Cutting a 12-site piece of the triangular lattice into fragments: lower bounds in the extended Hubbard model

The sites, with one orbital each, lie on a triangular grid:

   1
 2   3   4   5   6
   7   8       9  10
    11  12

The 19 nearest-neighbour bonds are 1–2–3–4–5–6, 7–8, 9–10, 11–12, 1–3, 2–7, 3–7, 3–8, 4–8, 5–9, 6–9, 6–10, 7–11, 8–11 and 8–12. The Hamiltonian is H = −t Σ hᵢⱼ + U Σ nᵢ↑nᵢ↓ + V Σ (nᵢ − 1)(nⱼ − 1), where hᵢⱼ = Σσ (c†ᵢσ cⱼσ + h.c.) hops along a bond. Here t = 1, U = 3 and V = 1.5 on the bonds, so energies are in units of t.

We bound E₀, the lowest energy of this finite lattice model with 12 electrons, using interacting pieces of at most six sites.

Bounds are rounded outwards (lower ones down, upper ones up, after a tiny safety margin that can shift even round values). Gaps and percentages come from the printed numbers.

From above, the best determinant found, which breaks spin symmetry with |n↑ − n↓| up to 0.17, gives −12.240 and a Lanczos vector of spin 0 over 853,776 determinants gives E₀ ≤ −12.991, with a hopping energy of −16.9. For a lower bound, put xᵢ = nᵢ − 1 and qᵢ = xᵢ²/2. Since Σxᵢ = 0, the on-site terms equal 3Σqᵢ, and any multiple μΣxᵢ can be subtracted. If H is cut into pieces, E₀ is at least the sum of their lowest eigenvalues, each taken over all electron numbers N and spins S (Anderson's bound).

Start with the bonds. Each term is shared equally among those of the 19 pieces that contain it. Here μ = 0. Like pieces share a row.

piece | how many | N, S | energy ≥
−h₁₂ + (3/2)q₁ + q₂ + (3/2)x₁x₂ | 4 | 2, 0 | −2.1290
−h₁₃ + 1.5q₁ + 0.6q₃ + 1.5x₁x₃ | 2 | 2, 0 | −2.2377
−h₂₃ + q₂ + 0.6q₃ + 1.5x₂x₃ | 4 | 2, 0 | −2.3804
−h₂₇ + q₂ + (3/4)q₇ + (3/2)x₂x₇ | 2 | 2, 0 | −2.3368
−h₃₇ + 0.6q₃ + 0.75q₇ + 1.5x₃x₇ | 2 | 2, 0 | −2.4546
−h₃₈ + 0.6(q₃ + q₈) + 1.5x₃x₈ | 1 | 2, 0 | −2.5001
−h₄₅ + q₄ + q₅ + (3/2)x₄x₅ | 4 | 2, 0 | −2.2656

So E₀ ≥ −4×2.1290 − 2×2.2377 − 4×2.3804 − 2×2.3368 − 2×2.4546 − 2.5001 − 4×2.2656 = −43.6583. The pieces' ground states disagree: ⟨q₂⟩ is 0.266 in {1, 2} but 0.293 in {2, 3} (the symmetry-averaged trial state has 0.233). Moving a little of a term to the piece where it contributes the higher energy raises the sum.

The next table tunes the shares, then adds a free-electron piece that spans the whole graph (its minimum is −Σ|one-electron levels|), and then lets overlapping pieces trade terms Sᵢ·Sⱼ, xᵢxⱼ and longer hops that cancel in the sum. Each entry has its own tuned μ. A piece that lies inside a larger one is dropped. A linking piece is a bond that those rings miss, with its neighbours if that makes at most six.

pieces | how many | sites in each | equal | tuned | free piece | trades | gap/hopping energy | seconds
bonds | 19 | 2 | −43.66 | −43.62 | −26.49 | −26.49 | 80% | 1.2
stars (a site and its neighbours) | 6 | 4–6 | −17.42 | −14.36 | −14.19 | −13.92 | 5.5% | 8.0
connected triples | 31 | 3 | −24.83 | −19.71 | −16.14 | −16.06 | 18% | 4.4
connected sets of four | 48 | 4 | −25.09 | −15.31 | −14.72 | −14.56 | 9.3% | 18
fused triangles (joined in pairs where they share a bond) with linking pieces | 7 | 4–6 | −17.87 | −15.03 | −14.55 | −14.48 | 8.8% | 6.2

For the stars, the three steps remove 69%, 4% and 6% of the equal shares' gap.

Here is a whole certificate on the stars, with the shares from the column “free piece” rounded. Here μ = 0.39. Copies are images under the symmetries of H. A piece's slack is its mean in the symmetry-averaged trial state less its bound.

piece | copies | N, S | energy ≥ | slack
−0.88h₁₂ − 0.73h₁₃ − 0.62h₂₃ − 0.61h₂₇ − 0.23h₃₄ − 0.5h₃₇ − 0.25h₃₈ − 0.03h₄₈ − 0.04h₇₈ + 3q₁ + 2.85q₂ + 2.52q₃ + 0.51q₄ + 1.19q₇ + 0.26q₈ − 0.28x₁ − 0.25x₂ − 0.31x₃ + 0.12x₄ + 0.09x₇ + 0.02x₈ + 1.5(x₁x₂ + x₁x₃) + 1.44x₂x₃ + 1.29x₂x₇ + 0.89x₃x₄ + 1.06x₃x₇ + 0.66x₃x₈ + 0.25x₄x₈ + 0.27x₇x₈ | 2 | 6, 0 | −2.522 | 0.227
−0.04(h₂₃ + h₈,₁₁) − 0.09(h₂₇ + h₇,₁₁) − 0.07(h₃₇ + h₇₈) − 0.06h₃₈ + 0.15(q₂ + q₁₁) + 0.04(q₃ + q₈) + 0.62q₇ − 0.02(x₂ + x₁₁) − 0.03(x₃ + x₈) − 0.14x₇ + 0.06(x₂x₃ + x₈x₁₁) + 0.21(x₂x₇ + x₇x₁₁) + 0.17(x₃x₇ + x₇x₈) + 0.01x₃x₈ | 1 | 6, 0 | −0.329 | 0.075
−0.21(h₃₄ + h₄₈) − 0.03h₃₈ − 0.18h₄₅ + 0.18(q₃ + q₈) + 1.55q₄ + 0.66q₅ − 0.01(x₃ + x₈) − 0.3x₄ − 0.2x₅ + 0.36(x₃x₄ + x₄x₈) + 0.17x₃x₈ + 0.79x₄x₅ | 1 | 4, 1 | −0.494 | 0.153
−0.12h₄₅ − 0.19(h₅₆ + h₅₉) − 0.08h₆₉ + 0.43q₄ + 1.87q₅ + 0.44(q₆ + q₉) − 0.19x₄ − 0.32x₅ + 0.01(x₆ + x₉) + 0.71x₄x₅ + 0.6(x₅x₆ + x₅x₉) + 0.27x₆x₉ | 1 | 5, 1/2 | −0.397 | 0.153
−0.43(h₅₆ + h₅₉) − 0.73h₆₉ − 0.79(h₆,₁₀ + h₉,₁₀) + 0.47q₅ + 2.56(q₆ + q₉) + 3q₁₀ + 0.39x₅ − 0.21(x₆ + x₉) − 0.39x₁₀ + 0.9(x₅x₆ + x₅x₉) + 1.23x₆x₉ + 1.5(x₆x₁₀ + x₉x₁₀) | 1 | 4, 0 | −2.158 | 0.096
−0.12(h₁₂ + h₁₁,₁₂) − 0.27(h₁₃ + h₈,₁₂) − 0.34(h₂₃ + h₈,₁₁) − 0.3(h₂₇ + h₇,₁₁) − 0.53(h₃₄ + h₄₈) − 0.39(h₃₇ + h₇₈) − 0.41h₃₈ − 0.7h₄₅ − 0.38(h₅₆ + h₅₉) − 0.19h₆₉ − 0.21(h₆,₁₀ + h₉,₁₀) − 0.11(x₁ + x₁₂) − 0.12(x₂ + x₁₁) − 0.06(x₃ + x₈) − 0.14x₄ − 0.26x₅ − 0.19(x₆ + x₉) − 0.43x₇ | 1 | free | −5.788 | 0.287

So E₀ ≥ −2×2.522 − 0.329 − 0.494 − 0.397 − 2.158 − 5.788 = −14.210. The slacks of all copies add up to 1.218, which is this certificate's gap up to rounding, and 37% of that lies in the piece on {1, 2, 3, 4, 7, 8} and its image. The best entry in the table of all the cuts gives −13.92 ≤ E₀ ≤ −12.991.